Stability against breakup of d μ⁺ p̄ μ⁻

Four point charges move in continuous three-dimensional space, with H = Σ pᵢ²/2mᵢ + Σᵢ<ⱼ qᵢqⱼ/rᵢⱼ and ħ = 1. Particles 1 to 4 are d, p̄, μ⁺, μ⁻, with charges +1, −1, +1, −1 and masses 17.75, 8.88, 1, 1 in muon masses, so that energies are in muonic hartree. Only Coulomb forces act, and nothing decays. E is the bottom of the spectrum, at zero total momentum. Labels such as 12 name groups of particles. Is there a bound state, and by how much?

All bounds are rounded outwards (lower ones down, upper ones up). Percentages come from the printed numbers and, except the first trial function's, are rounded down.

By the HVZ theorem the continuum starts at the lowest breakup into two fragments. A trial energy proves binding only against lower bounds on those. A fragment with no attraction counts as 0, and a pair with attraction −g/r and ν = 1/mᵢ + 1/mⱼ has −g²/(2ν). Triples are bounded below by a verified local energy (Barta) or by their pairs. Upper bounds come from Gaussians or from their own breakups. Rounded outwards:
12 (d p̄): g = 1, ν = 1/17.75 + 1/8.88, energy [−2.959445, −2.959444]
14 (d μ⁻): g = 1, ν = 1/17.75 + 1, energy [−0.473334, −0.473333]
23 (p̄ μ⁺): g = 1, ν = 1/8.88 + 1, energy [−0.449393, −0.449392]
34 (μ⁺ μ⁻): g = 1, ν = 2, energy −0.25
123 (d p̄ μ⁺): [−2.965200, −2.959444], not shown to be below its pair 12
124 (d p̄ μ⁻): [−2.965240, −2.959444], not shown to be below its pair 12
134 (d μ⁺ μ⁻): [−0.474095, −0.473333], not shown to be below its pair 14
234 (p̄ μ⁺ μ⁻): [−0.450145, −0.449392], not shown to be below its pair 23

The breakups are:
fragments | their charges | energy
12 + 34 | 0, 0 | [−3.209445, −3.209444]
124 + 3 | −1, +1 | [−2.965240, −2.959444]
123 + 4 | +1, −1 | [−2.965200, −2.959444]
14 + 23 | 0, 0 | [−0.922727, −0.922725]
134 + 2 | +1, −1 | [−0.474095, −0.473333]
234 + 1 | −1, +1 | [−0.450145, −0.449392]
13 + 24 | +2, −2 | 0
The lowest is 12 + 34.

A first trial function is exp(−Σ aᵢⱼrᵢⱼ²), with a₁₂ = 9.9, a₁₄ = 0.0017, a₂₃ = 0.0015, a₃₄ = 0.070 and the rest zero. Its kinetic energy is (3/2)Σaν ≈ (3/2)(9.9 × 0.1690 + 0.0017 × 1.056 + 0.0015 × 1.113 + 0.070 × 2) ≈ 2.72. Each ⟨1/r⟩ is √(8/(πΩ)), where Ω is the pair's resistance in a network of conductances aᵢⱼ: Ω₁₂ = 0.1010, Ω₁₃ = 316.5, Ω₁₄ = 315.6, Ω₂₃ = 316.5, Ω₂₄ = 315.6, Ω₃₄ = 14.12. The potential energy is −5.021 + 0.08970 − 0.08983 − 0.08970 + 0.08983 − 0.4247 ≈ −5.45. The total, about −2.73, is 15% short of −3.209445.

Sums of such Gaussians, with every aᵢⱼ locally optimized as a random search adds terms, under a growing cap on their widths, give in ball arithmetic the upper bounds U. Margins are relative, and rounded down.
Gaussians | U | margin below −3.209445 | seconds
1 | −2.7216 | −15.3% | 0.2
3 | −3.1518 | −1.80% | 0.5
8 | −3.2020 | −0.232% | 1.6
20 | −3.208760 | −0.0214% | 3.7
60 | −3.209351 | −0.00293% | 7.9
200 | −3.209392 | −0.00166% | 23
With one Gaussian, this search's gain over the function above is lost in the rounding.

The best U stays 5.2×10⁻⁵ above the fragments' upper bound, with ⟨r₂₄⟩ = 110 in the last trial state. So no binding is found, though these bounds don't exclude it. A separate splitting of H into triples gives E ≥ −3.218, so the binding energy is at most 0.00856.